The first electron miniband of an InAs/InP superlattice with three layers in 11 nm

At zero in-plane momentum, an electron's envelope u(z) has H = −(d/dz) p (d/dz) + V, with p = (38.1/m) meV nm² for a relative mass m. These model layers repeat without end:

layer | material | d (nm) | V (meV) | m
1 | InP | 2.5 | 600 | 0.08
2 | InAs | 5 | 0 | 0.023
3 | InAs0.5P0.5 | 3.5 | 300 | 0.05

Enclose miniband 1 for all Bloch vectors, in meV.

All bounds are rounded outwards (lower ones down, upper ones up). Widths, gaps and percentages come from the printed bounds.

A free (Neumann) cut lets u jump, so it can only lower the levels. A hard (Dirichlet) one forces u = 0, and can only raise them. Neither leaves any dependence on the Bloch vector. Cutting all three interfaces leaves boxes with levels V + p(jπ/d)², from j = 0 if free and j = 1 if hard. Here p ≈ 476, 1657, 762 and pπ²/d² ≈ 752, 654, 614. Rounded outwards, the free levels start 0, 300 and the hard ones 654, 914.

Each level is certified by a count. A layer's solution with end values u and w gives ⟨H − E⟩ = a(u² + w²) − 2buw, where q = √(|E − V|/p), a = pq cot qd and b = pq/sin qd (hyperbolic if E < V). Adding these forms gives an exact Schur complement, a cyclic matrix in which neighbouring interfaces couple by −b (the last by +b if u is antiperiodic). So the levels below E number Σ ⌊qd/π⌋, over layers with E > V, plus that matrix's negative pivots (Wittrick–Williams).

By Floquet theory the bottom of miniband 1 is the first periodic level. At E = 132.3, with p and q unrounded in the later columns:

layer | E − V | q | qd | a | b
1 | −467.7 | 0.9910 | 2.477 | 478.66 | 79.81
2 | 132.3 | 0.2826 | 1.413 | 74.48 | 474.03
3 | −167.7 | 0.4691 | 1.642 | 385.32 | 143.81

From the interface before layer 1, the diagonal is 863.98, 553.14, 459.80 and the corner entry −143.81. These rounded entries have pivots 864, 546, 0.74, of the same signs as the exact ones, so the count is 0 + 0 = 0 and the bottom is above 132.3.

The top of miniband 1 is the first antiperiodic level. At E = 138.4:

layer | E − V | q | qd | a | b
1 | −461.6 | 0.9845 | 2.461 | 475.745 | 80.602
2 | 138.4 | 0.2890 | 1.445 | 60.437 | 482.613
3 | −161.6 | 0.4605 | 1.612 | 380.011 | 145.840

From the interface before layer 1, the diagonal is 855.756, 536.182, 440.448 and the corner entry 145.840. These rounded entries have pivots 856, 529, −0.32, of the same signs as the exact ones, so the count is 0 + 1 = 1 and the top is below 138.4.

Bisecting on the same count gives the levels for each choice of cut:

cut at | bottom ≥ | top ≤ | excess over the last row's width | time
every interface | 0 | 654 | 1.1×10⁴% | –
middle of layer 1 only | 127.5 | 143.9 | 174% | 56 ms on average
middle of layer 2 only | 123 | 429 | 5009% | –
middle of layer 3 only | 119.4 | 155.5 | 503% | –
no cut | 132.38 | 138.37 | – | 33 ms

The free cut in layer 1 loses about 4.9 at the bottom. Adding γu² just after it and subtracting γu² just before it changes nothing in the uncut crystal, but makes the bound 131.03 at γ = 160, 132.38 at γ = 310 and −232.68 at γ = 630 meV nm. These γ are chosen from the uncut crystal's edge state, as about half, once and twice its p(du/dz)/u ≈ 315 there.

With no cut, the bottom is also at most 132.39 and the top at least 138.36, so the width lies in [5.97, 5.99]. Miniband 2 starts in [456.73, 456.74], so the gap above lies in [318.36, 318.38].